Counting the levels of a sum of inverse powers

In the continuum in three dimensions, H = −∇² + V(r) (ħ = 1, mass ½), with V(r) = −4/r + 6/r^(3/2). For E = −0.03, −0.05 and −0.08, limit the number N(ℓ) of levels below E with angular momentum ℓ, and the total Σ(2ℓ + 1)N(ℓ).

Limits and their constants are rounded outwards to the digits shown (lower ones down, upper ones up), before being turned into whole counts. The tables' limits and the percentages come from the printed numbers.

In t = ln r, N(ℓ) counts the levels of −d²/dt² − q below −λ², where λ = ℓ + ½ and q = r²(E − V). At E = −0.03, q = −6√r + 4r − 0.03r², which peaks at r ≈ 60 and vanishes at 2.33 and 115. As q ≤ 85.53 ≤ 9.5², only ℓ ≤ 8 can count (Hardy). Each nodal interval needs its own share of ∫q₊^p dt, where q₊ = max(q, 0) (Bargmann for p = 1, otherwise Glaser–Martin–Grosse–Thirring):
∫q₊ dt ≈ 142.02, times 1/2, gives N ≤ 71.01/λ
∫q₊² dt ≈ 8567.8, times 3/16, gives N ≤ 1607/λ³
∫q₊⁴ dt ≈ 4.3874×10⁷, times 945/8192, gives N ≤ 5062000/λ⁷
Solvable wells in t, with y ∝ r^b, give both limits. Morse's c + A(2y − y²) has ⌈(√A − √(λ² − c))/|b| − ½⌉ levels. A negative count means none. Interval arithmetic proves:
(a) Aimed at ℓ = 6, y = r/60 allows q ≥ −24.5 + 110(2y − y²), so N ≥ ⌈9.988 − √(λ² + 24.5)⌉.
(b) Aimed at ℓ = 0, y = (r/60)^(5/4) allows q ≥ −3.48 + 89(2y − y²), so N ≥ ⌈7.047 − 4√(λ² + 3.48)/5⌉.
(c) Aimed at ℓ = 0, y = r/60 allows q ≤ 87(2y − y²), so N ≤ ⌈8.828 − λ⌉.
The table has the three integral limits that depend on λ, which are to be rounded down, and the lettered ones, which are to be rounded up. Then come the range that all the limits prove, and the true N from a validated node count.
ℓ | p=1 | p=2 | p=4 | (a) | (b) | (c) | proved | N
0 | 142.1 | 12900 | 648000000 | 5.01 | 5.50 | 8.33 | 6–9 | 7
1 | 47.4 | 477 | 297000 | 4.81 | 5.13 | 7.33 | 6–8 | 6
2 | 28.5 | 103 | 8300 | 4.44 | 4.55 | 6.33 | 5–7 | 6
3 | 20.3 | 37.5 | 787 | 3.92 | 3.87 | 5.33 | 4–6 | 5
4 | 15.8 | 17.7 | 136 | 3.29 | 3.14 | 4.33 | 4–5 | 4
5 | 12.92 | 9.66 | 33.3 | 2.58 | 2.40 | 3.33 | 3–4 | 3
6 | 10.93 | 5.86 | 10.4 | 1.81 | 1.63 | 2.33 | 2–3 | 2
7 | 9.47 | 3.81 | 3.80 | 1.001 | 0.86 | 1.33 | 2 | 2
8 | 8.36 | 2.62 | 1.58 | 0.15 | 0.08 | 0.33 | 1 | 1
The total, 232, is bracketed by 6 + 18 + 25 + 28 + 36 + 33 + 26 + 30 + 17 = 219 and 9 + 24 + 35 + 42 + 45 + 44 + 39 + 30 + 17 = 285. For ℓ ≤ 8, Bargmann alone allows 1231, and all the integrals 924. Numerically, as λ rises from ½, N drops at λ ≈ 0.86, 2.69, 4.04, 5.27, 6.45, 7.58 and 8.70. These have Σλ ≈ 35.59 and Σλ³ ≈ 1595, which are 50% and 99% of their Lieb–Thirring limits, 71.01 and 1607.

At E = −0.05, q = −6√r + 4r − 0.05r², which peaks at r ≈ 35 and vanishes at 2.39 and 65.1. As q ≤ 43.26 ≤ 7.5², only ℓ ≤ 6 can count. The integrals are about 66.763, 2071.8 and 2735800, so N ≤ 33.39/λ, 388.5/λ³ and 315600/λ⁷.
(a) Aimed at ℓ = 4, y = r/35 allows q ≥ −18.75 + 62(2y − y²), so N ≥ ⌈7.374 − √(λ² + 18.75)⌉.
(b) Aimed at ℓ = 0, y = (r/35)^(5/4) allows q ≥ −3.25 + 46(2y − y²), so N ≥ ⌈4.925 − 4√(λ² + 3.25)/5⌉.
(c) Aimed at ℓ = 0, y = r/35 allows q ≤ 44(2y − y²), so N ≤ ⌈6.134 − λ⌉.
ℓ | p=1 | p=2 | p=4 | (a) | (b) | (c) | proved | N
0 | 66.8 | 3110 | 40400000 | 3.01 | 3.42 | 5.64 | 4–6 | 4
1 | 22.3 | 116 | 18500 | 2.79 | 3.04 | 4.64 | 4–5 | 4
2 | 13.4 | 24.9 | 518 | 2.37 | 2.45 | 3.64 | 3–4 | 3
3 | 9.54 | 9.07 | 49.1 | 1.80 | 1.77 | 2.64 | 2–3 | 3
4 | 7.42 | 4.27 | 8.45 | 1.12 | 1.04 | 1.64 | 2 | 2
5 | 6.08 | 2.34 | 2.08 | 0.37 | 0.29 | 0.64 | 1 | 1
6 | 5.14 | 1.42 | 0.65 | −0.44 | −0.48 | −0.36 | 0 | 0
The total, 81, is bracketed by 4 + 12 + 15 + 14 + 18 + 11 = 74 and 6 + 15 + 20 + 21 + 18 + 11 = 91.

At E = −0.08, q = −6√r + 4r − 0.08r², which peaks at r ≈ 21 and vanishes at 2.49 and 37.8. As q ≤ 21.23 ≤ 5.5², only ℓ ≤ 4 can count. The integrals are about 29.492, 458.37 and 147380, so N ≤ 14.75/λ, 85.95/λ³ and 17010/λ⁷.
Pöschl and Teller's c + Ay/(1 + y)² has ⌈(√(A + b²/4) − 2√(λ² − c))/b − ½⌉ levels.
(a) Aimed at ℓ = 3, y = r/21 allows q ≥ −14.79 + 36(2y − y²), so N ≥ ⌈5.500 − √(λ² + 14.79)⌉.
(b) Aimed at ℓ = 0, y = (r/21)^(5/4) allows q ≥ −3.29 + 24(2y − y²), so N ≥ ⌈3.419 − 4√(λ² + 3.29)/5⌉.
(c) Aimed at ℓ = 3, y = (r/19)³ allows q ≤ 5.62 + 68y/(1 + y)², so N ≤ ⌈2.294 − 2√(λ² − 5.62)/3⌉ for λ² > 5.62.
(d) Aimed at ℓ = 0, y = (r/17)^(5/2) allows q ≤ 0.03 + 108y/(1 + y)², so N ≤ ⌈3.687 − 4√(λ² − 0.03)/5⌉.
ℓ | p=1 | p=2 | p=4 | (a) | (b) | (c) | (d) | proved | N
0 | 29.5 | 688 | 2180000 | 1.62 | 1.91 | none | 3.32 | 2–4 | 3
1 | 9.84 | 25.5 | 996 | 1.37 | 1.53 | none | 2.50 | 2–3 | 2
2 | 5.90 | 5.51 | 27.9 | 0.91 | 0.94 | 1.77 | 1.70 | 1–2 | 2
3 | 4.22 | 2.01 | 2.65 | 0.30 | 0.26 | 0.58 | 0.90 | 1 | 1
4 | 3.28 | 0.95 | 0.46 | −0.42 | −0.47 | −0.25 | 0.09 | 0 | 0
The total, 26, is bracketed by 2 + 6 + 5 + 7 = 20 and 4 + 9 + 10 + 7 = 30.